Heisenberg network of five spins with a mode that stretches one bond and shortens another

With Pauli matrices X, Y, Z, and no cut-off on the quanta, whose energy is the unit,
H = h + a†a + gV(a + a†), g = 0.3,
h = X₁X₂ + Y₁Y₂ + Z₁Z₂ + X₁X₅ + Y₁Y₅ + Z₁Z₅ + X₂X₃ + Y₂Y₃ + Z₂Z₃ + X₂X₄ + Y₂Y₄ + Z₂Z₄ + X₂X₅ + Y₂Y₅ + Z₂Z₅ + X₃X₄ + Y₃Y₄ + Z₃Z₄ + X₃X₅ + Y₃Y₅ + Z₃Z₅ + X₄X₅ + Y₄Y₅ + Z₄Z₅,
V = X₁X₅ + Y₁Y₅ + Z₁Z₅ − X₄X₅ − Y₄Y₅ − Z₄Z₅.
Enclose the lowest energy E.

Bounds, which may include a small safety margin, are rounded outwards (lower ones down, upper ones up). Gaps come from the printed numbers.

h has the lowest level −8.000. With |A|² = A†A, dropping |a + gV|² leaves h − 0.09V² ≥ −8.996, where
V² = 6 − 2(X₁X₄ + Y₁Y₄ + Z₁Z₄ + X₁X₅ + Y₁Y₅ + Z₁Z₅ + X₄X₅ + Y₄Y₅ + Z₄Z₅).
The bound ignores the commutators
C = [h, V] = −2i(X₁Y₃Z₅ − X₁Z₃Y₅ − Y₁X₃Z₅ + Y₁Z₃X₅ + Z₁X₃Y₅ − Z₁Y₃X₅) − 4i(X₁Y₄Z₅ − X₁Z₄Y₅ − Y₁X₄Z₅ + Y₁Z₄X₅ + Z₁X₄Y₅ − Z₁Y₄X₅),
D = [V, C] = 8(X₁X₃ + Y₁Y₃ + Z₁Z₃ − X₃X₅ − Y₃Y₅ − Z₃Z₅) + 32(X₁X₄ + Y₁Y₄ + Z₁Z₄) − 16(X₁X₅ + Y₁Y₅ + Z₁Z₅ + X₄X₅ + Y₄Y₅ + Z₄Z₅) + 4(X₁Y₃X₄Y₅ − X₁Y₃Y₄X₅ + X₁Z₃X₄Z₅ − X₁Z₃Z₄X₅ − Y₁X₃X₄Y₅ + Y₁X₃Y₄X₅ + Y₁Z₃Y₄Z₅ − Y₁Z₃Z₄Y₅ − Z₁X₃X₄Z₅ + Z₁X₃Z₄X₅ − Z₁Y₃Y₄Z₅ + Z₁Y₃Z₄Y₅),
C†C = 120 − 8(X₁X₃ + Y₁Y₃ + Z₁Z₃ + X₃X₅ + Y₃Y₅ + Z₃Z₅) − 32(X₁X₄ + Y₁Y₄ + Z₁Z₄ − X₃X₄ − Y₃Y₄ − Z₃Z₄ + X₄X₅ + Y₄Y₅ + Z₄Z₅) − 40(X₁X₅ + Y₁Y₅ + Z₁Z₅) − 32(X₁X₃X₄X₅ + Y₁Y₃Y₄Y₅ + Z₁Z₃Z₄Z₅) − 16(X₁X₃Y₄Y₅ + X₁X₃Z₄Z₅ + X₁Y₃X₄Y₅ + X₁Z₃X₄Z₅ + Y₁X₃Y₄X₅ + Y₁Y₃X₄X₅ + Y₁Y₃Z₄Z₅ + Y₁Z₃Y₄Z₅ + Z₁X₃Z₄X₅ + Z₁Y₃Z₄Y₅ + Z₁Z₃X₄X₅ + Z₁Z₃Y₄Y₅).

Eigenstates have ⟨[H, Va]⟩ = ⟨(C − V)a − gV²⟩ = 0. Adding cg times this and its adjoint turns the square into |a + g(1 − c)V − gcC|², and leaves h − g²[(1 + c²)V² − c(1 − c)D + c²C†C]. Its lowest level, a lower bound on E for any c, is at least −8.596 at c = 0.05, −8.391 at 0.1, −8.379 at 0.15, −8.563 at 0.2 and −8.945 at 0.25 (near the best of eleven values tried, 10 ms in all). For c = 0.15 the operator is
h − 0.092025V² + 0.011475D − 0.002025C†C = −0.79515 + X₁X₂ + Y₁Y₂ + Z₁Z₂ + X₂X₃ + Y₂Y₃ + Z₂Z₃ + X₂X₄ + Y₂Y₄ + Z₂Z₄ + X₂X₅ + Y₂Y₅ + Z₂Z₅ + 0.108(X₁X₃ + Y₁Y₃ + Z₁Z₃) + 0.61605(X₁X₄ + Y₁Y₄ + Z₁Z₄) + 1.08145(X₁X₅ + Y₁Y₅ + Z₁Z₅) + 0.9352(X₃X₄ + Y₃Y₄ + Z₃Z₄) + 0.9244(X₃X₅ + Y₃Y₅ + Z₃Z₅) + 1.06525(X₄X₅ + Y₄Y₅ + Z₄Z₅) + 0.0648(X₁X₃X₄X₅ + Y₁Y₃Y₄Y₅ + Z₁Z₃Z₄Z₅) + 0.0324(X₁X₃Y₄Y₅ + X₁X₃Z₄Z₅ + Y₁Y₃X₄X₅ + Y₁Y₃Z₄Z₅ + Z₁Z₃X₄X₅ + Z₁Z₃Y₄Y₅) + 0.0783(X₁Y₃X₄Y₅ + X₁Z₃X₄Z₅ + Y₁X₃Y₄X₅ + Y₁Z₃Y₄Z₅ + Z₁X₃Z₄X₅ + Z₁Y₃Z₄Y₅) − 0.0459(X₁Y₃Y₄X₅ + X₁Z₃Z₄X₅ + Y₁X₃X₄Y₅ + Y₁Z₃Z₄Y₅ + Z₁X₃X₄Z₅ + Z₁Y₃Y₄Z₅).

The adiabatic bound works with the coordinate q = (a + a†)/2 instead. The zero-point energy of an oscillator of frequency κ gives a†a ≥ (1 − κ²)q² − (1 − κ)/2, and what is left can be minimized at each q. The lowest level of h + 0.6qV is concave in q, so it lies above its chords, and its slope is at most 2.1 in size. At q = −1.4, −1.2, …, 1.4 it is at least −9.531, −9.195, −8.88, −8.594, −8.349, −8.159, −8.04, −8.001, −8.037, −8.138, −8.291, −8.484, −8.709, −8.961, −9.235. With κ = 0.4 the worst piece is −7.614 + 1.225q + 0.84q² − 0.3, at q ≈ −0.729, so E ≥ −8.361. A finer and wider grid gives −8.357 at κ = 0.4, and a coherent state at q = 0 gives E ≤ −7.999.

Ritz gives −8.178 with 1 quantum, −8.214 with 2, −8.22727 with 4 and −8.2277792 with 8. From below, E ≥ x if every 32×32 pivot Fₙ = h + n − x − (n + 1)g²VFₙ₊₁⁻¹V is positive, where a completed square shows Fₙ ≥ n/2 for large n. With that and Ritz at 20 quanta, E is in [−8.2277795, −8.2277794] (50 ms). Relative to the shift from h's level (≈ 0.228) the gaps are 337% (square), 66% (commutator) and 57% (adiabatic).

uncertified means | h | V² | D | C†C
lowest level at c = 0 | −7.97 | 11.34 | 110.38 | 303.84
at c = 0.15 | −7.97 | 11.15 | 107.62 | 303.49
Ritz state, with ⟨a†a⟩ ≈ 0.14 | −7.78 | 11.01 | 96.68 | 294.58

As g varies, with the lower bounds on the left:
g | square | commutator (c) | adiabatic (κ) | E | coherent state
0.075 | −8.061 | −8.023 (0.15) | −8.021 (0.96) | [−8.012, −8.011] | −7.999
0.15 | −8.243 | −8.092 (0.15) | −8.076 (0.85) | [−8.048, −8.047] | −7.999
0.225 | −8.553 | −8.209 (0.15) | −8.173 (0.7) | [−8.115, −8.114] | −7.999
0.3 | −8.996 | −8.379 (0.15) | −8.357 (0.4) | [−8.228, −8.227] | −7.999
0.45 | −10.293 | −9.002 (0.1) | −9.311 (0.1) | [−8.900, −8.899] | −8.839
0.6 | −12.146 | −10.632 (0.05) | −11.018 (0.05) | [−10.550, −10.549] | −10.532